Exactly solvable pieces for the spin-1/2 Heisenberg model on a bond-depleted pyrochlore lattice, J = (−1, 3/4)

Spins 1/2 sit on an infinite pyrochlore lattice with 1/6 of its bonds removed. Its 3D cell has four sites (A1, A2, B1, B2), and B1(0,1,0) is B1 shifted by (0,1,0) cells. Each cell's ten bonds form two symmetry classes:
class 1, J₁ = −1: A1–B1, A1–B1(0,1,0), A1–B2, A1–B2(1,0,0), A2–B1, A2–B1(0,1,1), A2–B2, A2–B2(1,0,1) (making a connected net)
class 2, J₂ = 3/4: A1–A2, A1–A2(0,0,−1) (making chains)
H = Σ J Sᵢ·Sⱼ counts each bond once, with ħ = 1. Bound the ground-state energy per site, e.

Decimal bounds are rounded outwards (lower ones down, upper ones up). Gaps and percentages come from the printed numbers.

Let cₖ be the mean of ⟨S·S⟩ over class k. The classes have 2 and 1/2 bonds per site, so e = −2c₁ + (3/8)c₂. An operator inequality on a small piece, averaged over its symmetry copies, constrains c₁ and c₂ in any state. Minimizing e under such constraints gives a lower bound. A piece's sites are numbered as listed, and a sum of spins shares its letter with its quantum number.

Single bonds allow −3/4 ≤ c₁, c₂ ≤ 1/4, so e ≥ −25/32, with the optimum c = (1/4, −3/4).

Stars.
(a) On the two-arm star {A1, A2, A2(0,0,−1)}, K = S₂+S₃ and T = S₁+K give S₁·K = (1/2)T(T+1) − (1/2)K(K+1) − 3/8, with minimum −1 at (K, T) = (1, 1/2) (next 0 at (0, 1/2), then 1/2 at (1, 3/2)). Its two bonds of class 2 give 2c₂ ≥ −1, which the last optimum's −3/2 violates.
By c₁ ≤ 1/4 and (a), e = 2(−c₁) + (3/16)(2c₂) ≥ −1/2 − 3/16 = −11/16, now at c = (1/4, −1/2).

Simplices gain nothing, as c = (1/4, −1/2) still satisfies the one inequality kept for these pieces: 2c₁ + c₂ ≥ −3/4, from equal weights on the triangle {A1, A2, B2}.

Complete multipartite pieces gain nothing, as c = (1/4, −1/2) still satisfies the one inequality kept for these pieces: 4c₁ ≥ −2, from equal weights on the square {A1, A2, B1, B2} (opposite corners first).

Pieces with weighted inner bonds.
(b) On the triangle {B1, A1, A2}, K = S₂+S₃ and T = S₁+K give −2S₁·K + S₂·S₃ = −T(T+1) + (3/2)K(K+1), with minimum −3/4 at (K, T) = (0, 1/2) and (1, 3/2) (next 9/4 at (1, 1/2)). Its bonds 1–2, 1–3 (class 1) and 2–3 (class 2), counted with their weights, give −4c₁ + c₂ ≥ −3/4, which the last optimum's −3/2 violates.
By c₁ ≤ 1/4 and (b), e = (1/2)(−c₁) + (3/8)(−4c₁ + c₂) ≥ −1/8 − 9/32 = −13/32, now at c = (1/4, 1/4).

Trial states give upper bounds.
Put all spins up. Then 0 of 8 and 0 of 2 bonds are antiparallel, so c = (1/4, 1/4) and e ≤ −13/32 = −0.40625.

Each row keeps the pieces above it, except in the last column. Gaps run from the exact fractions above to the −13/32 of the collinear state, relative to its magnitude.
pieces added | inequalities kept for these pieces (the strongest for each left side) | e ≥ | gap | e ≥ from these and single bonds
single bonds | 4 | −0.7813 | 92% | −0.7813
stars | 6 | −0.6875 | 69% | −0.6875
simplices | 1 | −0.6875 | 69% | −0.7813
complete multipartite pieces | 1 | −0.6875 | 69% | −0.7813
pieces with weighted inner bonds | 20 | −0.4063 | 0% | −0.4063
Of the inequalities kept in all rows together, 24 aren't printed above, as no bound in the table needs them.

The bounds meet, so e = −13/32 and the collinear state is an exact ground state. With e ≤ −13/32, single bonds and the lettered inequalities force c₁ = 1/4; c₂ = 1/4.

Varying J₂ alone needs no new inequality. The bound is then a broken line:
J₂ | optimal c | e ≥
0 to 1 | (1/4, 1/4) | −1/2 + (1/8)J₂
1 to 2 | (1/16, −1/2) | −1/8 − (1/4)J₂
From J₂ = 0 to 1 the bound equals the energy of the collinear state, which is therefore a ground state there.